Bounds on the charge gap of linear [3]phenylene in the Hubbard model

The molecule is C₁₈H₁₀, with the SMILES C1=CC=C2C(=C1)C1=CC3=C4C=CC=CC4=C3C=C21. Its 18 carbons, numbered in that order, have one π orbital each, and the 22 bonds are 1–2–3–4–5–6, 7–8–…–18, 1–6, 4–18, 5–7, 7–18, 9–16 and 10–15. The Hamiltonian is H = −t Σ hᵢⱼ + U Σ nᵢ↑nᵢ↓, where hᵢⱼ = Σσ (c†ᵢσ cⱼσ + h.c.) hops along a bond. Here t = 1 and U = 8, so energies are in units of t.

E(N) is the lowest energy of this finite lattice model with N π electrons and any spin. We bound Δ = E(19) + E(17) − 2E(18), the model's ionization energy less its electron affinity.

Bounds are rounded outwards (lower ones down, upper ones up). Differences and percentages come from the printed numbers.

The Hückel levels are ±2.6353, ±2.3557, ±1.7212, ±1.4773, ±1.3283, ±1.0953, ±0.8290, ±0.8009 and ±0.2624, so 18 free electrons close a shell below a gap of 0.5248. The graph is bipartite, so particle–hole symmetry gives E(19) = E(17) + 8.

energy | N = 17 | N = 18 | N = 19 | second difference
free electrons | −24.7484 | −25.0108 | −24.7484 | 0.5248
least interaction energy | 0 | 0 | 8 | 8
best determinant found (upper bounds) | −6.368 | −5.343 | 1.632 | 5.950
matrix-product state (upper bounds) | −8.555 | −6.815 | −0.555 | 4.520

To prove Δ > 0, lower bounds on E(17) and E(19) must add up to more than 2×(−6.815) = −13.630. For each N we minimize ⟨H⟩ over moments for which ⟨A†B⟩ is a positive semidefinite matrix and ⟨A†(Σnᵢ − N)⟩ = 0, averaging over the four permutations of the atoms that preserve H, and verify the dual solution in interval arithmetic. For N = 17 and 19 every multiplet has a member with total Sᶻ = ½, so that is fixed too. Rung 0 draws A and B from 1, cᵢσ, nᵢ, nᵢ↑nᵢ↓, cᵢ↑cᵢ↓ and the spins Sᵢ, and each later rung adds a family, all together with adjoints, spin-rotated images and i ↔ j.

rung | added | most moments | seconds | E(17) ≥ | E(18) ≥ | E(19) ≥ | Δ ≥ | Δ ≤
0 | – | 561 | 1.6 | −24.749 | −25.011 | −16.749 | −27.868 | 40.912
1 | nᵢ↓cᵢ↑ on the 18 atoms | 805 | 2.4 | −11.604 | −9.083 | −3.604 | −1.578 | 9.056
2 | Sᶻᵢcⱼ↑ + S⁻ᵢcⱼ↓ on the 22 bonds | 2010 | 17 | −10.408 | −7.930 | −2.408 | 0.814 | 6.750
3 | three-site density matrices, ρ ⪰ 0 on the 34 connected triples | 3211 | 52 | −9.886 | −7.530 | −1.886 | 1.858 | 5.950
4 | Sᵢ×Sⱼ on the 22 bonds | 3402 | 62 | −9.886 | −7.527 | −1.886 | 1.858 | 5.944

Rung 2 is the first to prove Δ > 0. By the last, 18 electrons are favoured over both 17 and 19 for every chemical potential between −6.815 + 9.886 = 3.071 and −1.886 + 6.815 = 4.929. From rung 2 on, the interaction provably widens the free gap of 0.5248. Rung 4 shows that the determinants' 5.950 is too high. The last brackets on the three energies are 1.331, 0.712 and 1.331 wide, which makes that on Δ 4.086 wide, or 90% of the trial states' |Δ|.

Rung 2 gives these bounds when it is told less about the sector.

rung 2 with | E(17) ≥ | E(18) ≥ | E(19) ≥ | Δ ≥ | Δ ≤
no condition on Sᶻ | −10.450 | −7.930 | −2.450 | 0.730 | 6.750
only ⟨Σnᵢ⟩ = N | −10.450 | −7.930 | −2.450 | 0.730 | 6.750

These are some of the last rung's uncertified moments, with the symmetry-averaged trial states' in brackets.

moment | N = 17 | N = 18 | N = 19
⟨n₁⟩ | 0.975 (0.976) | 1.000 (1.000) | 1.025 (1.024)
⟨n₃⟩ | 0.965 (0.969) | 1.000 (1.000) | 1.035 (1.032)
⟨n₄⟩ | 0.924 (0.937) | 1.000 (1.000) | 1.076 (1.063)
⟨n₇⟩ | 0.915 (0.901) | 1.000 (1.000) | 1.085 (1.099)
⟨n₈⟩ | 0.942 (0.934) | 1.000 (1.000) | 1.058 (1.066)
Σ⟨nᵢ↑nᵢ↓⟩ | 0.733 (0.690) | 0.822 (0.758) | 1.733 (1.690)

For other values of U rung 2 gives:

U | E(17) | E(18) | E(19) | Δ ≥ | trial Δ | Δ ≤
1 | [−21.186, −21.017] | [−20.949, −20.800] | [−20.186, −20.017] | 0.228 | 0.566 | 0.864
2 | [−18.338, −17.849] | [−17.621, −17.201] | [−16.338, −15.849] | −0.274 | 0.704 | 1.544
4 | [−14.384, −13.158] | [−12.851, −11.900] | [−10.384, −9.158] | −0.968 | 1.484 | 3.386
16 | [−7.391, −5.613] | [−4.303, −3.567] | [8.609, 10.387] | 8.352 | 11.908 | 13.380